Testing ten moments of two boson modes

The a are boson annihilation operators. Does any state have these means?
  (a) ⟨a₁³⟩ = 0, ⟨a₁a₂²⟩ = 0.2, ⟨a₁²a₂⟩ = 0, ⟨a₁†a₁⟩ = 0.92, ⟨a₁†²a₁²⟩ = 0.72, ⟨a₂†²a₁²⟩ = −0.24, ⟨a₂†²a₂²⟩ = 0.08, ⟨a₂†²a₁a₂⟩ = −0.12, ⟨a₁†a₂†a₁²⟩ = 0.36, ⟨a₁†a₂†a₁a₂⟩ = 0.18
  (b) ⟨a₁³⟩ = 0, ⟨a₁a₂²⟩ = 0, ⟨a₁²a₂⟩ = 0, ⟨a₁†a₁⟩ = 1.64, ⟨a₁†²a₁²⟩ = 1.44, ⟨a₂†²a₁²⟩ = 0.48, ⟨a₂†²a₂²⟩ = 0.16, ⟨a₂†²a₁a₂⟩ = 0.08, ⟨a₁†a₂†a₁²⟩ = 0.04, ⟨a₁†a₂†a₁a₂⟩ = 0.04
  (c) ⟨a₁³⟩ = 0, ⟨a₁a₂²⟩ = 0, ⟨a₁²a₂⟩ = 0, ⟨a₁†a₁⟩ = 0.18, ⟨a₁†²a₁²⟩ = 0.08, ⟨a₂†²a₁²⟩ = 0.24, ⟨a₂†²a₂²⟩ = 0.72, ⟨a₂†²a₁a₂⟩ = 0.24, ⟨a₁†a₂†a₁²⟩ = 0.08, ⟨a₁†a₂†a₁a₂⟩ = 0.08
  (d) ⟨a₁³⟩ = 0, ⟨a₁a₂²⟩ = 0.2, ⟨a₁²a₂⟩ = −0.2, ⟨a₁†a₁⟩ = 1.16, ⟨a₁†²a₁²⟩ = 0.64, ⟨a₂†²a₁²⟩ = 0, ⟨a₂†²a₂²⟩ = 0.2, ⟨a₂†²a₁a₂⟩ = 0, ⟨a₁†a₂†a₁²⟩ = 0.32, ⟨a₁†a₂†a₁a₂⟩ = 0.16

(a) For A = x₁·a₁† + x₂·a₁² + x₃·a₁a₂ + x₄·a₂² with real x, every state has ⟨A†A⟩ = xᵀMx ≥ 0. Here Mᵢⱼ is the real part of ⟨Oᵢ†Oⱼ⟩, for the operators O in A. The given means are real, so the adjoint of each operator has the same mean:
  M₁₁ = 1 + ⟨a₁†a₁⟩; M₁₂ = ⟨a₁³⟩; M₁₃ = ⟨a₁²a₂⟩; M₁₄ = ⟨a₁a₂²⟩
  M₂₂ = ⟨a₁†²a₁²⟩; M₂₃ = ⟨a₁†a₂†a₁²⟩; M₂₄ = ⟨a₂†²a₁²⟩
  M₃₃ = ⟨a₁†a₂†a₁a₂⟩; M₃₄ = ⟨a₂†²a₁a₂⟩
  M₄₄ = ⟨a₂†²a₂²⟩
With the given numbers, M = [[1.92, 0, 0, 0.2], [0, 0.72, 0.36, −0.24], [0, 0.36, 0.18, −0.12], [0.2, −0.24, −0.12, 0.08]]. No principal 2 × 2 minor is negative. Completing squares,
  50xᵀMx = (1/24)(48x₁ + 5x₄)² + (6x₂ + 3x₃ − 2x₄)² − (25/24)x₄².

The squared forms are independent, so a negative coefficient makes xᵀMx negative for some x, and no state has these means. For example, A = a₁† − a₁a₂ − a₁² − 5a₂² demands 1 + ⟨a₁†a₁⟩ − 10⟨a₁a₂²⟩ − 2⟨a₁²a₂⟩ − 2⟨a₁³⟩ + 10⟨a₂†²a₁a₂⟩ + 10⟨a₂†²a₁²⟩ + ⟨a₁†a₂†a₁a₂⟩ + 2⟨a₁†a₂†a₁²⟩ + ⟨a₁†²a₁²⟩ + 25⟨a₂†²a₂²⟩ ≥ 0, but 1 + 0.92 − 10·0.2 + 10·(−0.12) + 10·(−0.24) + 0.18 + 2·0.36 + 0.72 + 25·0.08 = −0.06.

(b) With the given numbers, M = [[2.64, 0, 0, 0], [0, 1.44, 0.04, 0.48], [0, 0.04, 0.04, 0.08], [0, 0.48, 0.08, 0.16]]. Completing squares,
  25xᵀMx = 66x₁² + (x₂ + x₃ + 2x₄)² + (5/7)(7x₂ + 2x₄)² − (20/7)x₄².

No state has these means: A = 2a₁a₂ + a₁² − 2a₂² demands −8⟨a₂†²a₁a₂⟩ − 4⟨a₂†²a₁²⟩ + 4⟨a₁†a₂†a₁a₂⟩ + 4⟨a₁†a₂†a₁²⟩ + ⟨a₁†²a₁²⟩ + 4⟨a₂†²a₂²⟩ ≥ 0, but −8·0.08 − 4·0.48 + 4·0.04 + 4·0.04 + 1.44 + 4·0.16 = −0.16.

(c) With the given numbers, M = [[1.18, 0, 0, 0], [0, 0.08, 0.08, 0.24], [0, 0.08, 0.08, 0.24], [0, 0.24, 0.24, 0.72]]. Completing squares,
  50xᵀMx = 59x₁² + 4(x₂ + x₃ + 3x₄)².

No square has a negative coefficient, which proves nothing by itself. But the means are those of (4 − a₁† + 3a₂† + 2a₁†a₂† + a₁†² + 3a₂†²)|0⟩, of squared norm 50.

(d) With the given numbers, M = [[2.16, 0, −0.2, 0.2], [0, 0.64, 0.32, 0], [−0.2, 0.32, 0.16, 0], [0.2, 0, 0, 0.2]]. Completing squares,
  25xᵀMx = 5(x₁ + x₄)² + 4(2x₂ + x₃)² + (1/49)(49x₁ − 5x₃)² − (25/49)x₃².

No state has these means: A = a₁† + 6a₁a₂ − 3a₁² − a₂² demands 1 + ⟨a₁†a₁⟩ − 2⟨a₁a₂²⟩ + 12⟨a₁²a₂⟩ − 6⟨a₁³⟩ − 12⟨a₂†²a₁a₂⟩ + 6⟨a₂†²a₁²⟩ + 36⟨a₁†a₂†a₁a₂⟩ − 36⟨a₁†a₂†a₁²⟩ + 9⟨a₁†²a₁²⟩ + ⟨a₂†²a₂²⟩ ≥ 0, but 1 + 1.16 − 2·0.2 + 12·(−0.2) + 36·0.16 − 36·0.32 + 9·0.64 + 0.2 = −0.44.